One qubit and two modes with transverse and anisotropic coupling

With Pauli matrices X, Y, Z and untruncated oscillators a and b, in units of a's quantum,
H = 0.25Z + a†a + 1.5b†b + 0.6X(a + a†) + [(0.8X + 0.4iY)b† + h.c.].
Bound the ground energy E from below, by sums of squares and by constraints on the ground state's moments.

Bounds are rounded outwards (lower ones down, upper ones up). Gaps and percentages come from the printed numbers, unless stated otherwise.

H is real and commutes with Z(−1)^(a†a + b†b). A Ritz state with up to 10 quanta gives E ≤ −1.05198604, which is S ≈ 0.802 below the uncoupled level at −0.250. Dropping the squares A†A with A = 0.6X + a and 1.5A†A with A = (8/15)X + (4/15)iY + b leaves −67/75 + (203/300)Z, so E ≥ −1.5700, a gap of 0.65 S.

Any other squares A†A may be dropped too, if what remains acts on the qubit alone. Letting A combine a, a†, b, b† and qubit operators of the same symmetry gives −1.1938, closing 73% of that gap. Further terms in A, the best pair first:
Zb and Zb†: −1.0908, 93% closed (in their place, the pair with Za would reach about −1.1225).
Za and Za†: −1.0680, 97% closed.

Rounded, such a certificate is H = R + Σ Qᵢⱼvᵢ†vⱼ, with Q positive semidefinite and given by its lower triangle:
v = (X, iY, a, a†, b, b†, Za, Za†, Zb, Zb†),
Q = [0.471; −0.189, 0.471; 0.243, −0.047, 0.477; 0.057, −0.047, 0, 0.023; 0.299, 0.092, −0.028, −0.016, 0.706; 0.101, −0.108, 0.016, 0.028, 0, 0.044; −0.047, 0.243, 0.022, 0, 0.028, −0.035, 0.477; −0.047, 0.057, 0, −0.022, 0.035, −0.028, 0, 0.023; 0.092, 0.299, 0.028, 0.035, 0.042, 0, −0.028, −0.016, 0.706; −0.108, 0.101, −0.035, −0.028, 0, −0.042, 0.016, 0.028, 0, 0.044].
Expanding reproduces H's terms with oscillators, for example:
Xa: 0.243 + 0.057 + 0.243 + 0.057 = 0.6
Xb: 0.299 + 0.101 + 0.299 + 0.101 = 0.8
iYb: −0.092 − 0.108 − 0.092 − 0.108 = −0.4
a†a: 0.477 + 0.023 + 0.477 + 0.023 = 1
b†b: 0.706 + 0.044 + 0.706 + 0.044 = 1.5
iYa: 0.047 − 0.047 + 0.047 − 0.047 = 0
ab: 0.016 − 0.016 + 0.016 − 0.016 = 0
b†a: −0.028 + 0.028 − 0.028 + 0.028 = 0
Za†a: 2·0.022 − 2·0.022 = 0
Zab: −0.035 + 0.035 + 0.035 − 0.035 = 0
What remains is R = −1.076, so E ≥ −1.076. This short version closes 95% of the first gap.

Allowing every A that is linear in the oscillators is the same as minimizing ⟨H⟩ over moments of degree 2 with all ⟨A†A⟩ ≥ 0, and gives −1.0680. An eigenstate also has ⟨[H, O]⟩ = 0, which that optimum violates. Of the most violated cases, these four gain most, with shares from unrounded bounds:
[H, Xa] = −0.6 − Xa + 0.5iYa − 0.8(Zab − Zb†a) has the mean 0.060. Imposed alone, it closes 13% of what is left.
[H, Xb] = −0.8 + 0.4Z − 1.5Xb + 0.5iYb − 0.8(Zb² − Zb†b) has the mean 0.066. Imposed alone, it closes 8.7% of what is left.
[H, iYa] = −0.6Z + 0.5Xa − iYa − 1.2(Za² + Za†a) − 1.6(Zab + Zb†a) has the mean 0.068. Imposed alone, it closes 3.4% of what is left.
[H, iYb] = 0.4 − 0.8Z + 0.5Xb − 1.5iYb − 1.2(Zab + Za†b) − 1.6(Zb² + Zb†b) has the mean 0.061. Imposed alone, it closes 2.4% of what is left.
A ground state has ⟨O†[H, O]⟩ ≥ 0 as well, since O cannot lower its energy. The cases that limit the fourth moments are
O = a²: ⟨1.2Xa†²a + 2a†²a²⟩ ≤ 0.
O = ab: ⟨0.8Xa†b†a + 0.4iYa†b†a + 0.6Xa†b†b + 2.5a†b†ab⟩ ≤ 0.
O = b²: ⟨1.6Xb†²b + 0.8iYb†²b + 3b†²b²⟩ ≤ 0.

In the table O runs over the products whose commutator fits the degree, and ⟨Oᵢ†[H, Oⱼ]⟩ is a positive matrix.
constraints | moments | lower bound | gap/S | time
degree 2: squares | 17 | −1.0680 | 0.020 | 10 ms
and [H, O] | 17 | −1.0620 | 0.012 | 20 ms
and O†[H, O] | 17 | −1.0620 | 0.012 | 30 ms
degree 4: squares alone | 75 | −1.0680 | 0.020 | 50 ms
and O†[H, O] for O = a², ab, b² | 75 | −1.05238 | 4.9e-4 | 40 ms
and [H, O] | 75 | −1.05217 | 2.3e-4 | 50 ms
and O†[H, O] | 75 | −1.05198609 | 6.2e-8 | 0.1 s
Squares of degree 4 alone gain nothing, as their quartic terms cannot cancel. The solver's residuals are bounded with the ground state's ‖aᵏψ‖ ≤ 0.6ᵏ and ‖bᵏψ‖ ≤ 0.8ᵏ, which follow from taking those powers for O. Maximizing ⟨H⟩ under the last row's constraints gives E ≤ −1.05135 with no trial state.

With ⟨H⟩ held below the Ritz bound, the sixth row encloses these moments of the equal mixture of ground states:
moment | first row's optimum (uncertified) | proved
⟨Z⟩ | −0.468 | [−0.4751, −0.4744]
⟨Xa⟩ | −0.432 | [−0.3978, −0.3974]
⟨Xb⟩ | −0.497 | [−0.4705, −0.4702]
⟨iYb⟩ | 0.262 | [0.2635, 0.2640]
⟨a²⟩ | 0.259 | [0.2384, 0.2387]
⟨a†a⟩ | 0.195 | [0.1664, 0.1669]
⟨b†b⟩ | 0.251 | [0.2270, 0.2273]